Order of two Bloch levels at Γ in a base-centred orthorhombic lattice with space group Ama2

A particle in the infinite continuum has H = −∇² + V, with

V = C₁ + 0.6 C₂ − C₃
C₁ = cos y sin z
C₂ = sin 2z
C₃ = sin x sin y cos z

The coordinates are the phases bᵢ·r of the conventional cell's reciprocal basis, so ∇² = ∂x² + 1.5∂y² + 0.5∂z², with energies in units of ħ²b₁²/2m. Reciprocal vectors G = (h, j, l) have integer entries with j + l even, and |G|² = h² + 1.5j² + 0.5l².

At Bloch vector k = (0, 0, 0), sector A is even under (x, y, z) → (−x + π, y, z), and odd under (−x, −y, z). Sector B is odd under (−x + π, y, z) and (x + π, −y, z). Bound their lowest levels, E_A and E_B, and Δ = E_B − E_A.

Bounds are rounded outwards (lower ones down, upper ones up). Percentages and bounds on Δ come from the printed numbers.

Term by term V ≥ −(1×1 + 0.6×1 + 1×1) = −2.6, and subdividing the cell proves V ≥ v = −1.61.

Sector A has symmetrized waves of kinetic energy 1, 2, 2, …, of which eleven are needed.

function | kinetic energy t | mean square
f₁ = sin x | 1 | 1/2
f₂ = sin y sin z | 2 | 1/4
f₃ = sin y cos z | 2 | 1/4
f₄ = sin x cos y sin z | 3 | 1/8
f₅ = sin x sin 2z | 3 | 1/4
f₆ = sin x cos 2z | 3 | 1/4
f₇ = cos 2x sin y cos z | 6 | 1/8
f₈ = sin y sin 3z | 6 | 1/4
f₉ = sin x cos 2y | 7 | 1/4
f₁₀ = sin 2y sin 2z | 8 | 1/4
f₁₁ = sin x cos 2y cos 2z | 9 | 1/8

C₁f₁ = f₄
C₂f₁ = f₅
C₃f₁ = (1/2) f₃ − (1/2) f₇
Vf₁ = −0.5 f₃ + f₄ + 0.6 f₅ + 0.5 f₇
C₁f₃ = (1/4) f₁₀
C₂f₃ = (1/2) f₂ + (1/2) f₈
C₃f₃ = (1/4) f₁ + (1/4) f₆ − (1/4) f₉ − (1/4) f₁₁
Vf₃ = −0.25 f₁ + 0.3 f₂ − 0.25 f₆ + 0.3 f₈ + 0.25 f₉ + 0.25 f₁₀ + 0.25 f₁₁

So f₁ has energy θ = 1, and squared couplings (after normalization) w₃ = 0.5²/2 = 0.125, w₄ = 1²/4 = 0.25, w₅ = 0.6²/2 = 0.18 and w₇ = 0.5²/4 = 0.0625. Orthogonal to f₁ and f₃, H ≥ t + v ≥ 2 − 1.61 = 0.39. So E = 0.31 is a lower bound if the Schur complement of H − E on f₁ and f₃ is nonnegative. Each other function lowers that by at most the product of its couplings over t + v − E, which leaves 1/2 × [[a, b], [b, c]], with
a = 0.69 − 0.43/1.08 − 0.0625/4.08 ≥ 0.2765
c = 0.845 − 0.045/0.08 − 0.03125/1.08 − 0.045/4.08 − 0.03125/5.08 − 0.03125/6.08 − 0.015625/7.08 ≥ 0.229
b = −0.25
As a > 0 and ac ≥ b², E_A ≥ 0.31. From above, f₁ + u f₃ has energy (1 − 0.5 u + u²)/(1 + 0.5 u²), and u = 0.45 gives E_A ≤ 0.888.

Sector B starts at t = 1, 3, 3, …, of which ten are needed.

function | t | mean square
g₁ = cos x | 1 | 1/2
g₂ = cos x cos y cos z | 3 | 1/8
g₃ = cos x cos y sin z | 3 | 1/8
g₄ = cos x cos 2z | 3 | 1/4
g₅ = cos x sin 2z | 3 | 1/4
g₆ = sin 2x sin y cos z | 6 | 1/8
g₇ = cos x cos 2y | 7 | 1/4
g₈ = cos x cos y cos 3z | 7 | 1/8
g₉ = cos x cos 2y cos 2z | 9 | 1/8
g₁₀ = sin 2x sin 2y sin 2z | 12 | 1/8

C₁g₁ = g₃
C₂g₁ = g₅
C₃g₁ = (1/2) g₆
Vg₁ = g₃ + 0.6 g₅ − 0.5 g₆
C₁g₃ = (1/4) g₁ − (1/4) g₄ + (1/4) g₇ − (1/4) g₉
C₂g₃ = (1/2) g₂ − (1/2) g₈
C₃g₃ = (1/8) g₁₀
Vg₃ = 0.25 g₁ + 0.3 g₂ − 0.25 g₄ + 0.25 g₇ − 0.3 g₈ − 0.25 g₉ − 0.125 g₁₀

Here θ = 1, and w₃ = 1²/4 = 0.25, w₅ = 0.6²/2 = 0.18 and w₆ = 0.5²/4 = 0.0625. Keeping g₁ and g₃, with E = 0.625 below 3 − 1.61:
a = 0.375 − 0.18/0.765 − 0.0625/3.765 ≥ 0.1231
c = 0.59375 − 0.05375/0.765 − 0.05375/4.765 − 0.015625/6.765 − (1/256)/9.765 ≥ 0.5094
b = 0.25
As a > 0 and ac ≥ b², E_B ≥ 0.625. From above, g₁ + u g₃ has energy (1 + 0.5 u + 0.75 u²)/(1 + 0.25 u²), and u = −0.47 gives E_B ≤ 0.882.

So far −0.263 ≤ Δ ≤ 0.572, which leaves the order open. Now let P project on a sector's n functions of least kinetic energy, listed above or not. Ritz's upper bound ignores the rest. Schur's lower bound keeps the couplings to them, but lowers V to −1.61 among them. Aronszajn's lowers W = V + 1.61 ≥ 0 to WP(PWP)⁻¹PW, and also bounds the second level, which Temple's inequality needs.

sector | n | Ritz (upper) | Schur | Aronszajn | Temple | (upper − best lower)/splitting | time
A | 1 | 1.00 | 0.14 | 0.26 | no bound | 728% | 4 ms
A | 3 | 0.88 | 0.42 | 0.51 | −0.26 | 364% | 7 ms
A | 7 | 0.696 | 0.668 | 0.670 | 0.574 | 26% | 6 ms
A | 17 | 0.6776 | 0.6748 | 0.6749 | 0.6584 | 2.7% | 9 ms
A | 46 | 0.6753528 | 0.6753426 | 0.6753428 | 0.6751907 | 0.0098% | 10 ms
A | 104 | 0.67534353 | 0.67534351 | 0.67534351 | 0.67534333 | 2.0×10⁻⁵% | 30 ms
B | 1 | 1.00 | 0.50 | 0.58 | −0.27 | 413% | 4 ms
B | 5 | 0.794 | 0.771 | 0.771 | 0.741 | 23% | 5 ms
B | 15 | 0.77748 | 0.77694 | 0.77695 | 0.77489 | 0.52% | 5 ms
B | 33 | 0.7770233 | 0.7770171 | 0.7770172 | 0.7769694 | 0.0060% | 8 ms
B | 80 | 0.77701773 | 0.77701772 | 0.77701772 | 0.77701765 | 9.8×10⁻⁶% | 15 ms

Hence 0.10167419 ≤ Δ ≤ 0.10167422, and A is lower. Among all the levels at this k (uncertified), E_A is band 2 and E_B is band 3.

First-order perturbation theory gives Δ = 0, missing the splitting. Second order gives 1 − 0.125/1 − 0.43/2 − 0.0625/5 ≈ 0.6475 for A, which is provably too low, by about 27% of |Δ|. For B it gives 1 − 0.43/2 − 0.0625/5 ≈ 0.7725, which is provably too low, by about 4.4% of |Δ|.

Against E_B ≈ 0.7770177, at n = 15 the Ritz value, 0.7774790, is 0.0004613 too high and the Schur bound, 0.7769410, is 0.0000767 too low. The omitted part of the state has mean kinetic energy 11 and mean potential −0.3 (uncertified), where the bound assumes −1.61. Giving every omitted function the least of their kinetic energies, 10, makes the Schur bound 0.7768775, which multiplies its error by 1.8. Using the floor −2.6 instead makes the Schur bound 0.7768678, which multiplies its error by 2.0.